Density-matrix bounds for triplet dicyanocarbene (C₃N₂) as N1–C1–C2 bends, (6e, 6o)

The model geometry, chosen for the triplet, is linear, with these bond lengths in Å: C1–N1, C3–N2 1.17; C1–C2, C2–C3 1.31. From there the angle N1–C1–C2 is set to θ = 90°, 105°, 120°, 135°, 150°, 165° and 180°, the two arms turning rigidly. At each point H is the Coulomb Hamiltonian of 6 electrons in the 6 natural orbitals of a ³A″ CASSCF/cc-pVDZ solution, with 13 inner orbitals (13 a′) kept full. This finite model is defined by its integrals in double precision, and its lower bounds say nothing about the continuum.

Orbitals at 165° (Cs labels; main atomic weights):
1 (a″): π(C–N, C–C); C1 2p 25%, C3 2p 24%, C2 2p 22%
2 (a″): π(C–N); N 2p 51%, C3 2p 25%
3 (a″): nonbonding π; C2 2p 55%, N 2p 44%
4 (a′): nonbonding; C2 2p 67%, N 2p 31%
5 (a″): π*(C–N); C1/C3 2p 50%, N2 2p 24%
6 (a″): π*(C–N, C–C); N 2p 26%, C1 2p 25%, C3 2p 25%

E(θ) is H's lowest triplet eigenvalue, in millihartree (mEh) from −222.368 hartree. The correlation energy will mean its depth below Φ, the high-spin determinant of these orbitals with most weight in that state. How do the lower bounds hold up along this path, and what do they prove about its shape?

Energy bounds are rounded outwards (lower ones down, upper ones up). The gaps and percentages that follow come from the printed numbers.

⟨H⟩ is linear in the one- and two-electron density matrices (the moments), so its minimum under conditions that every state obeys is a lower bound, here certified in interval arithmetic. The minimizing moments are called the optimum. With annihilators a, occupations n = a†a and their total N, ⟨B†B⟩ ≥ 0 for any linear combination B of monomials aa (D), a†a† (Q) or a†a (G). For aaa (T1) or a†aa (T2), the three-electron terms cancel in ⟨B†B + BB†⟩ ≥ 0. With S_z = S = 1, the sum rules are ⟨X(N↑ − 4)⟩ = ⟨X(N↓ − 2)⟩ = ⟨XS₊⟩ = 0 for X = 1 or a†a.

Full CI gives the trial state Ψ (³A″), which is numerically exact, so the gaps below are the lower bounds' own slack.
θ | natural occupations | weight of Φ | correlation energy | E ≤
90° | 1.95 1.92 1.00 1.00 0.08 0.04 | 0.91 | 67.0 | 39.724
105° | 1.95 1.92 1.00 1.00 0.08 0.05 | 0.91 | 69.0 | 23.202
120° | 1.95 1.92 1.00 1.00 0.09 0.05 | 0.91 | 71.6 | −12.704
135° | 1.94 1.91 1.00 1.00 0.09 0.05 | 0.90 | 72.9 | −42.115
150° | 1.94 1.91 1.00 1.00 0.09 0.05 | 0.90 | 73.6 | −62.086
165° | 1.94 1.91 1.00 1.00 0.09 0.05 | 0.90 | 74.0 | −73.670
180° | 1.94 1.91 1.00 1.00 0.09 0.05 | 0.90 | 74.1 | −77.483

Lower bounds, with each gap as a share of the correlation energy:
θ | DQ | DQG | DQG+T1 | DQG+T1+T2
90° | 16.6 (35%) | 38.130 (2.4%) | 39.607 (0.17%) | 39.720 (0.0060%)
105° | 0.4 (33%) | 21.692 (2.2%) | 23.103 (0.14%) | 23.199 (0.0043%)
120° | −35.6 (32%) | −14.305 (2.2%) | −12.817 (0.16%) | −12.707 (0.0042%)
135° | −66.3 (33%) | −43.778 (2.3%) | −42.236 (0.17%) | −42.118 (0.0041%)
150° | −87.6 (35%) | −63.793 (2.3%) | −62.215 (0.18%) | −62.090 (0.0054%)
165° | −100.0 (36%) | −75.405 (2.3%) | −73.803 (0.18%) | −73.674 (0.0054%)
180° | −104.1 (36%) | −79.228 (2.4%) | −77.618 (0.18%) | −77.487 (0.0054%)
mean seconds | 0.1 | 0.2 | 0.3 | 2.5

Next is the DQG optimum, uncertified. An eigenvalue is the least value of a condition's mean square over B with coefficients of norm 1 (– if above −10⁻⁵).
θ | DQG gap | largest difference from Ψ's occupations | T1 eigenvalue | T2 eigenvalue | gap closed by T1
90° | 1.594 | 0.0025 | −0.0051 | −0.0070 | 93%
105° | 1.510 | 0.0021 | −0.0051 | −0.0068 | 93%
120° | 1.601 | 0.0022 | −0.0054 | −0.0072 | 93%
135° | 1.663 | 0.0023 | −0.0055 | −0.0074 | 93%
150° | 1.707 | 0.0023 | −0.0056 | −0.0075 | 92%
165° | 1.735 | 0.0023 | −0.0056 | −0.0076 | 92%
180° | 1.745 | 0.0023 | −0.0057 | −0.0076 | 92%

At 90°, Ψ has the leading weights |221100⟩ 0.915, |211110⟩ 0.028, |121101⟩ 0.014 (digits are occupations of that point's natural orbitals, in order). The DQG optimum violates T1, for example on orbitals 2 [π(C3–N2)], 3 [nonbonding π] and 5 [π*(C–N)]. Take B₁ = a₅↓a₅↑a₂↓ and B₂ = a₅↓a₃↓a₃↑ (braces are anticommutators).
rounded mean of | Ψ | DQG
{B₁†, B₁} = n₂↓n₅↑n₅↓ + (1−n₂↓)(1−n₅↑)(1−n₅↓) = 1 − n₂↓ − n₅↑ − n₅↓ + n₂↓n₅↑ + n₂↓n₅↓ + n₅↑n₅↓ | 0.0081 | 0.0051
{B₂†, B₂} = n₃↑n₃↓n₅↓ + (1−n₃↑)(1−n₃↓)(1−n₅↓) | 0.0016 | 0.0001
{B₁†, B₂} = [n₅↓ + (1−n₅↓)]a†₂↓a†₅↑a₃↓a₃↑ = a†₂↓a†₅↑a₃↓a₃↑ | −0.0014 | −0.0026
In the last column the cross term's size exceeds the Cauchy–Schwarz limit √(0.0051×0.0001) = 0.0007. For B = B₁ + 2B₂, ⟨B†B + BB†⟩ = 0.0051 + 4×0.0001 − 4×0.0026 = −0.0049, against 0.0089 in Ψ. Alone, this 2×2 block, the better of two tried, gives E ≥ 38.139, closing 0.6% of the gap.

At 165°, Ψ has the leading weights |221100⟩ 0.902, |211110⟩ 0.031, |121101⟩ 0.019. The DQG optimum violates T1, for example on orbitals 2 [π(C–N)], 3 [nonbonding π] and 5 [π*(C–N)]. Take B₁ = a₅↓a₅↑a₂↓ and B₂ = a₅↓a₃↓a₃↑.
rounded mean of | Ψ | DQG
{B₁†, B₁} = n₂↓n₅↑n₅↓ + (1−n₂↓)(1−n₅↑)(1−n₅↓) = 1 − n₂↓ − n₅↑ − n₅↓ + n₂↓n₅↑ + n₂↓n₅↓ + n₅↑n₅↓ | 0.0101 | 0.0067
{B₂†, B₂} = n₃↑n₃↓n₅↓ + (1−n₃↑)(1−n₃↓)(1−n₅↓) | 0.0018 | −0.0002
{B₁†, B₂} = [n₅↓ + (1−n₅↓)]a†₂↓a†₅↑a₃↓a₃↑ = a†₂↓a†₅↑a₃↓a₃↑ | −0.0019 | −0.0037
The last column's −0.0002 for B₂ is already impossible, and the cross term makes it worse. For B = B₁ + 2B₂, ⟨B†B + BB†⟩ = 0.0067 − 4×0.0002 − 4×0.0037 = −0.0089, against 0.0097 in Ψ. Alone, this 2×2 block gives E ≥ −75.384, closing 1.2% of the gap.

That optimum also violates T2, for example on orbitals 1 [π(C–N, C–C)], 2 [π(C–N)], 3 [nonbonding π] and 5 [π*(C–N)]. Take B₁ = a†₁↑a₅↓a₃↓, B₂ = a†₅↑a₃↓a₁↓ and B₃ = a†₃↑a₂↓a₁↓, with {B₁†, B₃} = 0.
rounded mean of | Ψ | DQG
{B₁†, B₁} = (1−n₁↑)n₃↓n₅↓ + n₁↑(1−n₃↓)(1−n₅↓) = n₁↑ − n₁↑n₃↓ − n₁↑n₅↓ + n₃↓n₅↓ | 0.9188 | 0.9225
{B₂†, B₂} = n₁↓n₃↓(1−n₅↑) + (1−n₁↓)(1−n₃↓)n₅↑ | 0.0115 | 0.0086
{B₃†, B₃} = n₁↓n₂↓(1−n₃↑) + (1−n₁↓)(1−n₂↓)n₃↑ | 0.0020 | 0.0013
{B₁†, B₂} = [n₃↓ + (1−n₃↓)]a†₅↑a†₅↓a₁↓a₁↑ = a†₅↑a†₅↓a₁↓a₁↑ | −0.0620 | −0.0654
{B₂†, B₃} = [n₁↓ + (1−n₁↓)]a†₃↑a†₃↓a₅↑a₂↓ = a†₃↑a†₃↓a₅↑a₂↓ | −0.0019 | −0.0037
For B = B₁ + 9B₂ + 13B₃, the last column gives ⟨B†B + BB†⟩ = 0.9225 + 81×0.0086 + 169×0.0013 − 18×0.0654 − 234×0.0037 = −0.2042, against 0.6277 in Ψ. Alone, this 3×3 block gives E ≥ −75.393, closing 0.7% of the gap.

At 180°, where the DQG gap is largest in mEh, Ψ has the leading weights |221100⟩ 0.902, |211110⟩ 0.031, |121101⟩ 0.019. The DQG optimum violates T1, for example on orbitals 2 [π(C–N)], 3 [nonbonding π] and 5 [π*(C–N)]. Take B₁ = a₅↓a₅↑a₂↓ and B₂ = a₅↓a₃↓a₃↑.
rounded mean of | Ψ | DQG
{B₁†, B₁} = n₂↓n₅↑n₅↓ + (1−n₂↓)(1−n₅↑)(1−n₅↓) = 1 − n₂↓ − n₅↑ − n₅↓ + n₂↓n₅↑ + n₂↓n₅↓ + n₅↑n₅↓ | 0.0101 | 0.0067
{B₂†, B₂} = n₃↑n₃↓n₅↓ + (1−n₃↑)(1−n₃↓)(1−n₅↓) | 0.0018 | −0.0002
{B₁†, B₂} = [n₅↓ + (1−n₅↓)]a†₂↓a†₅↑a₃↓a₃↑ = a†₂↓a†₅↑a₃↓a₃↑ | −0.0020 | −0.0037
The last column's −0.0002 for B₂ is already impossible, and the cross term makes it worse. For B = B₁ + 2B₂, ⟨B†B + BB†⟩ = 0.0067 − 4×0.0002 − 4×0.0037 = −0.0089, against 0.0093 in Ψ. Alone, this 2×2 block gives E ≥ −79.206, closing 1.3% of the gap.

That optimum also violates T2, for example on orbitals 1 [π(C–N, C–C)], 2 [π(C–N)], 3 [nonbonding π] and 5 [π*(C–N)]. Take B₁ = a†₁↑a₅↓a₃↓, B₂ = a†₅↑a₃↓a₁↓ and B₃ = a†₃↑a₂↓a₁↓, with {B₁†, B₃} = 0.
rounded mean of | Ψ | DQG
{B₁†, B₁} = (1−n₁↑)n₃↓n₅↓ + n₁↑(1−n₃↓)(1−n₅↓) = n₁↑ − n₁↑n₃↓ − n₁↑n₅↓ + n₃↓n₅↓ | 0.9186 | 0.9223
{B₂†, B₂} = n₁↓n₃↓(1−n₅↑) + (1−n₁↓)(1−n₃↓)n₅↑ | 0.0115 | 0.0086
{B₃†, B₃} = n₁↓n₂↓(1−n₃↑) + (1−n₁↓)(1−n₂↓)n₃↑ | 0.0020 | 0.0014
{B₁†, B₂} = [n₃↓ + (1−n₃↓)]a†₅↑a†₅↓a₁↓a₁↑ = a†₅↑a†₅↓a₁↓a₁↑ | −0.0619 | −0.0655
{B₂†, B₃} = [n₁↓ + (1−n₁↓)]a†₃↑a†₃↓a₅↑a₂↓ = a†₃↑a†₃↓a₅↑a₂↓ | −0.0020 | −0.0037
For B = B₁ + 9B₂ + 13B₃, the last column gives ⟨B†B + BB†⟩ = 0.9223 + 81×0.0086 + 169×0.0014 − 18×0.0655 − 234×0.0037 = −0.1893, against 0.6059 in Ψ. Alone, this 3×3 block gives E ≥ −79.216, closing 0.7% of the gap.

One point's lower bound and another's upper bound enclose E(90°) − E(180°), which the trial energies put at 117.207.
conditions | at least | at most | width over that
DQG | 38.130 − (−77.483) = 115.613 | 39.724 − (−79.228) = 118.952 | 2.8%
DQG+T1 | 39.607 − (−77.483) = 117.09 | 39.724 − (−77.618) = 117.342 | 0.22%
DQG+T1+T2 | 39.720 − (−77.483) = 117.203 | 39.724 − (−77.487) = 117.211 | 0.0068%
DQG proves that 180° is the lowest of these points in this orbital space, whereas DQ cannot rule out 150° or 165°.